Free energy of equilibrium polymers with rings on the square lattice

Each edge of the infinite square lattice is empty (0) or carries a bond (1). A vertex has Boltzmann weight 1 with no bond or two bonds at a right angle; 2 with one bond or two bonds in line; and is otherwise forbidden. Bound κ = lim Z^(1/N), where Z sums these weights on a rectangle of N vertices, with the outgoing edges free. The free energy per vertex is −kT ln κ.

Bounds are rounded outwards (lower ones down, upper ones up), and the gaps between them come from the printed numbers.

Let λₙ and μₙ be the growth factors of Z per row on an open strip and on a cylinder, with rows of n vertices. Building Z column by column instead uses a matrix S that is symmetric, because the weights are mirror symmetric. Rayleigh's principle for S, with half of a strip as trial vector, gives κ^(n−m) ≥ λₙ/λₘ for even m < n, and tr Sⁿ gives κⁿ ≤ μₙ for even n (Calkin–Wilf).

Each growth factor is the top eigenvalue of a transfer matrix T, in which a row stands for the n edges that lead to the next. Rows equivalent under spatial symmetry form one class. Entry (i, j) sums the weights of all rows of class j that can follow one of class i. Rows that are forbidden, or that nothing can follow, are left out.

With no vertices a row is one free edge, so λ₀ = 2.
Strip of 1, on 0, 1: T = [7 4; 4 2], so λ₁ = (9 + √89)/2 ≈ 9.2170.
Strip of 2, on 00, 01, 11: T = [25 26 10; 13 16 6; 10 12 4] has the characteristic factor x³ − 45x² + 54x + 32, so λ₂ ≈ 43.749.
Cylinder of 2, joined both ways round, on 00, 01, 11: T = [13 12 6; 6 8 4; 6 8 4] has the characteristic factor x² − 25x + 48, so μ₂ = (25 + √433)/2 ≈ 22.904.
Strip of 3, on 000, 001, 010, 011, 101, 111: T = [89 94 42 66 23 24; 47 45 33 44 10 14; 42 66 18 36 24 18; 33 44 18 30 14 12; 23 20 24 28 4 8; 24 28 18 24 8 8] maps (16, 9, 9, 7, 5, 5) to (3345, 1882, 1890, 1426, 1020, 1046), so 1426/7 ≤ λ₃ ≤ 1890/9. Numerically, λ₃ ≈ 208.21.
Cylinder of 3, on 000, 001, 011, 111: T = [45 66 45 14; 22 40 30 10; 15 30 24 8; 14 30 24 8] maps (7, 4, 3, 3) to (756, 434, 321, 314), so 314/3 ≤ μ₃ ≤ 434/4. Numerically, μ₃ ≈ 107.76.
Strip of 4, on 0000, 0001, 0010, 0011, 0101, 0110, 0111, 1001, 1011, 1111: T = [317 334 304 238 148 109 158 89 118 58; 167 167 193 131 91 79 104 42 62 34; 152 193 175 145 109 60 102 59 88 42; 119 131 145 102 76 60 82 36 54 28; 74 91 109 76 70 42 66 26 46 24; 109 158 120 120 84 36 72 58 84 36; 79 104 102 82 66 36 60 34 52 24; 89 84 118 72 52 58 68 20 32 20; 59 62 88 54 46 42 52 16 28 16; 58 68 84 56 48 36 48 20 32 16] maps (25, 14, 14, 11, 8, 11, 8, 8, 6, 6) to (24890, 13997, 14147, 10665, 7664, 10765, 7893, 7915, 5807, 5806), so 7664/8 ≤ λ₄ ≤ 14147/14. Numerically, λ₄ ≈ 991.19.
Cylinder of 4, on 0000, 0001, 0011, 0101, 0111, 1111: T = [161 312 228 64 144 34; 78 180 136 48 98 24; 57 136 110 36 80 20; 32 96 72 38 64 16; 36 98 80 32 64 16; 34 96 80 32 64 16] maps (16, 9, 7, 5, 5, 5) to (8190, 4670, 3586, 2470, 2578, 2528), so 2470/5 ≤ μ₄ ≤ 4670/9. Numerically, μ₄ ≈ 513.70.

Each eigenvalue lies between a Rayleigh quotient and the largest ratio (Tv)ᵢ/vᵢ of a positive vector (Collatz–Wielandt), and what follows uses those enclosures unrounded, or the exact values. The table takes the best m, and gives the least gap so far in ln κ over the estimated entropy, Δ ≈ 1.06 per vertex.
n | m | κ ≥ | κ ≤ | gap/Δ | time
1 | 0 | 4.6084 | – | – | <0.01 s
2 | 0 | 4.6770 | 4.7859 | 2.2% | <0.01 s
3 | 2 | 4.7592 | – | 0.53% | <0.01 s
4 | 2 | 4.75985 | 4.76078 | 0.018% | <0.01 s
5 | 4 | 4.76051 | – | 0.0054% | <0.01 s
6 | 4 | 4.7605212 | 4.7605304 | 0.00018% | <0.01 s
7 | 6 | 4.7605262 | – | 8.3×10⁻⁵% | <0.01 s
8 | 6 | 4.76052630 | 4.76052643 | 2.6×10⁻⁶% | <0.01 s
9 | 8 | 4.760526347 | – | 1.6×10⁻⁶% | <0.01 s
10 | 8 | 4.7605263478 | 4.7605263499 | 4.2×10⁻⁸% | 0.01 s

Parity matters here: μ₃^(1/3) = 4.7587 is below κ.

Altogether 1.56035823939 ≤ ln κ ≤ 1.56035823985. With all weights raised to the powers 1 ∓ 0.00005, μ₁₀ gives κ ≤ 4.7604061998 and κ ≤ 4.7606465043. As ln κ is convex in that power, chords to κ ≥ 4.7605263478 bound its slope, the mean log weight per vertex: 0.504774 ≤ ⟨ln w⟩ ≤ 0.504798. So the entropy has 1.055560 ≤ ln κ − ⟨ln w⟩ ≤ 1.055585.